Limits on short-range order in an alloy on the rectangular lattice

The infinite rectangular lattice consists of the integer points (x, y), with metric R² = x² + 2y². A fraction θ of the sites hold solute atoms (n = 1), and the rest host atoms (n = 0). Each symmetry class of pairs has a mean P = ⟨nᵢnⱼ⟩ and a Warren–Cowley parameter α = (P − θ²)/(θ − θ²).

class | R² | example | pairs per site
1 | 1 | (0,0) to (1,0) | 1
2 | 2 | (0,0) to (0,1) | 1
3 | 3 | (0,0) to (1,1) | 2
4 | 4 | (0,0) to (2,0) | 1

Bound α₄ from both sides, over all arrangements with (θ, α₁, α₂, α₃) = (1/2, 0.8, −0.5, −0.6), (1/4, −0.3, 0.25, 0.05), (1/2, −0.8, −0.15, 0.2), (1/2, −0.2, −0.9, 0.25), (1/3, −0.5, 0.3, −0.5), (1/5, 0, 0.75, −0.15) or (1/5, −0.25, −0.1, 0.35).

An inequality that holds in every state of a small cluster can be averaged over all the cluster's symmetry images. That makes it a linear constraint on the moments (θ, P₁, P₂, P₃, P₄) in any configuration, periodic or not. Below, a, b, c, … are the values on a cluster's sites, in order, and brackets give the classes of their pairs. Coexisting domains of periodic structures attain any weighted mean of their moments.

For (1/2, 0.8, −0.5, −0.6), P = (1 + α)/4.
Trivially P₁ ≥ 0, so α₁ ≥ −1. Let I be solute atoms only where x ≡ 0 mod 2 (2-site cell), with moments (1/2, 0, 1/2, 0, 1/2). Pure I attains it.
On the pair a (0,0), b (1,0) [in class 1], L₁ = ⟨b(1−a)⟩ = θ − P₁ ≥ 0.
P₁ = θ − L₁ ≤ 1/2, so α₁ ≤ 1. Let II be the pure host, with moments (0, 0, 0, 0, 0). Let III be the pure solute, with moments (1, 1, 1, 1, 1). The mixture (1/2) II + (1/2) III attains it.

Now fix α₁ = 0.8, so that P₁ = 9/20.
Trivially P₂ ≥ 0, so α₂ ≥ −1. Let IV be solute atoms only where x + y ≡ 0 mod 2 (2-site cell), with moments (1/2, 0, 0, 1/2, 1/2). Let V be solute atoms only where y ≡ 0 mod 2 (2-site cell), with moments (1/2, 1/2, 0, 0, 1/2). The mixture (1/10) IV + (9/10) V attains it.
On (0,0), (0,1) [in class 2], L₂ = ⟨b(1−a)⟩ = θ − P₂ ≥ 0.
P₂ = θ − L₂ ≤ 1/2, so α₂ ≤ 1. The mixture (9/20) II + (1/10) I + (9/20) III attains it.

Now fix α₂ = −0.5, so that P₁ = 9/20 and P₂ = 1/8.
On the right triangle a (0,0), b (1,0), c (0,1) [ab in class 1; ac in 2; bc in 3], the integer N = b+c−a has ⟨N⟩ = θ and ⟨N²⟩ = 3θ − 2P₁ − 2P₂ + 2P₃, so N(N−1) ≥ 0 gives L₃ = θ − P₁ − P₂ + P₃ ≥ 0.
P₃ = P₁ + P₂ + L₃ − θ ≥ 3/40, so α₃ ≥ −7/10. The mixture (3/40) II + (1/10) I + (3/4) V + (3/40) III attains it.
On the sites of L₃, (a−b+c)(a−b+c−1) ≥ 0 gives L₄ = θ − P₁ + P₂ − P₃ ≥ 0.
P₃ = θ − P₁ + P₂ − L₄ ≤ 7/40, so α₃ ≤ −3/10. The mixture (1/8) II + (1/10) IV + (13/20) V + (1/8) III attains it.

Now fix α₃ = −0.6, so that P₁ = 9/20, P₂ = 1/8 and P₃ = 1/10.
On (0,0), (1,0), (2,0) [ab, bc in 1; ac in 4], (a−b+c)(a−b+c−1) ≥ 0 gives L₅ = θ − 2P₁ + P₄ ≥ 0.
P₄ = 2P₁ + L₅ − θ ≥ 2/5, so α₄ ≥ 3/5. Let VI be solute atoms only where x + 2y ≡ 0, 1 mod 4 (4-site cell), with moments (1/2, 1/4, 0, 1/4, 0). Let VII be solute atoms only where x ≡ 0, 1 mod 4 (4-site cell), with moments (1/2, 1/4, 1/2, 1/4, 0). The mixture (1/20) II + (1/20) VI + (3/20) VII + (7/10) V + (1/20) III attains it.
On (0,0), (2,0) [in class 4], L₆ = ⟨b(1−a)⟩ = θ − P₄ ≥ 0.
P₄ = θ − L₆ ≤ 1/2, so α₄ ≤ 1. The mixture (7/80) II + (1/40) IV + (3/40) I + (29/40) V + (7/80) III attains it. These bounds on α₄ span 20% of a lone pair's range, −1 to 1. They rule out α₄ = 0.

For (1/4, −0.3, 0.25, 0.05), P = (1 + 3α)/16, so P₁ = 1/160, P₂ = 7/64 and P₃ = 23/320.
Trivially P₄ ≥ 0, so α₄ ≥ −1/3. Let VIII be solute atoms only where 5x + 3y ≡ 0, 1, 2, 8, 9 mod 15 (15-site cell), with moments (1/3, 0, 0, 1/6, 0). Let IX be solute atoms only where x ≡ 0 mod 3 (3-site cell), with moments (1/3, 0, 1/3, 0, 0). Let X be solute atoms only where x + 3y ≡ 0, 1 mod 6 (6-site cell), with moments (1/3, 1/6, 0, 0, 0). The mixture (33/128) II + (261/640) VIII + (39/128) IX + (9/640) X + (1/64) VII attains it.
P₄ = θ − L₆ ≤ 1/4, so α₄ ≤ 1. Let XI be solute atoms only where 2x + y ≡ 0 mod 4 (4-site cell), with moments (1/4, 0, 0, 0, 1/4). The mixture (3/8) II + (1/4) XI + (23/160) IV + (7/32) I + (1/80) V attains it. These bounds on α₄ span 100% of a lone pair's range, −1/3 to 1.

For (1/2, −0.8, −0.15, 0.2), P = (1 + α)/4, so P₁ = 1/20, P₂ = 17/80 and P₃ = 3/10.
On the sites of L₅, (a+b+c−1)(a+b+c−2) ≥ 0 gives L₇ = 1 − 3θ + 2P₁ + P₄ ≥ 0.
P₄ = 3θ + L₇ − 1 − 2P₁ ≥ 2/5, so α₄ ≥ 3/5. The mixture (1/2) IV + (3/10) I + (3/40) VI + (1/8) VII attains it.
P₄ = θ − L₆ ≤ 1/2, so α₄ ≤ 1. The mixture (1/32) II + (43/80) IV + (29/80) I + (3/80) V + (1/32) III attains it. These bounds on α₄ span 20% of a lone pair's range, −1 to 1. They rule out α₄ = 0.

For (1/2, −0.2, −0.9, 0.25), P = (1 + α)/4, so P₁ = 1/5, P₂ = 1/40 and P₃ = 5/16.
On (0,0), (2,0), (1,1) [ac, bc in 3; ab in 4], (a+b−c)(a+b−c−1) ≥ 0 gives L₈ = θ − 2P₃ + P₄ ≥ 0.
P₄ = 2P₃ + L₈ − θ ≥ 1/8, so α₄ ≥ −1/2. The mixture (3/40) VIII + (1/5) IV + (7/10) VI + (1/40) III attains it.
P₄ = θ − L₆ ≤ 1/2, so α₄ ≤ 1. The mixture (3/160) II + (47/80) IV + (1/80) I + (29/80) V + (3/160) III attains it. These bounds on α₄ span 75% of a lone pair's range, −1 to 1.

For (1/3, −0.5, 0.3, −0.5), P = (1 + 2α)/9, so P₁ = 0, P₂ = 8/45 and P₃ = 0.
On a (−1,0), b (0,0), c (1,0), d (0,1) [ab, bc in 1; bd in 2; ad, cd in 3; ac in 4], N = a+b+c+d has ⟨N⟩ = 4θ and ⟨N²⟩ = 4θ + 4P₁ + 2P₂ + 4P₃ + 2P₄, so (N−1)(N−2) ≥ 0 gives L₉ = 1 − 4θ + 2P₁ + P₂ + 2P₃ + P₄ ≥ 0.
P₄ = 4θ + L₉ − 1 − 2P₁ − P₂ − 2P₃ ≥ 7/45, so α₄ ≥ 1/5. Let XII be solute atoms only where x + 2y ≡ 0 mod 4 (4-site cell), with moments (1/4, 0, 0, 0, 0). The mixture (28/45) XII + (1/15) IX + (14/45) I attains it.
P₄ = θ − L₆ ≤ 1/3, so α₄ ≤ 1. The mixture (1/45) II + (28/45) XI + (16/45) I attains it. These bounds on α₄ span 53% of a lone pair's range, −1/2 to 1. They rule out α₄ = 0.

For (1/5, 0, 0.75, −0.15), P = (1 + 4α)/25, so P₁ = 1/25, P₂ = 4/25 and P₃ = 2/125.
On the sites of L₉, N = a−b+c+d has ⟨N⟩ = 2θ and ⟨N²⟩ = 4θ − 4P₁ − 2P₂ + 4P₃ + 2P₄, so N(N−1) ≥ 0 gives L₁₀ = θ − 2P₁ − P₂ + 2P₃ + P₄ ≥ 0.
P₄ = 2P₁ + P₂ + L₁₀ − θ − 2P₃ ≥ 1/125, so α₄ ≥ −1/5. The mixture (11/25) II + (48/125) IX + (12/125) X + (8/125) VII + (2/125) V attains it.
P₄ = θ − L₆ ≤ 1/5, so α₄ ≤ 1. The mixture (76/125) II + (2/125) IV + (38/125) I + (8/125) V + (1/125) III attains it. These bounds on α₄ span 96% of a lone pair's range, −1/4 to 1.

For (1/5, −0.25, −0.1, 0.35), P = (1 + 4α)/25, so P₁ = 0, P₂ = 3/125 and P₃ = 12/125.
On the sites of L₉, N = a+b+c−d has ⟨N⟩ = 2θ and ⟨N²⟩ = 4θ + 4P₁ − 2P₂ − 4P₃ + 2P₄, so N(N−1) ≥ 0 gives L₁₁ = θ + 2P₁ − P₂ − 2P₃ + P₄ ≥ 0.
P₄ = P₂ + 2P₃ + L₁₁ − θ − 2P₁ ≥ 2/125, so α₄ ≥ −3/20. The mixture (52/125) II + (12/25) VIII + (9/125) IX + (4/125) IV attains it.
P₄ = θ − L₆ ≤ 1/5, so α₄ ≤ 1. The mixture (11/25) II + (8/25) XI + (24/125) IV + (6/125) I attains it. These bounds on α₄ span 92% of a lone pair's range, −1/4 to 1.

The searches whose results were kept took 0.01 s, with candidate clusters and inequalities already listed.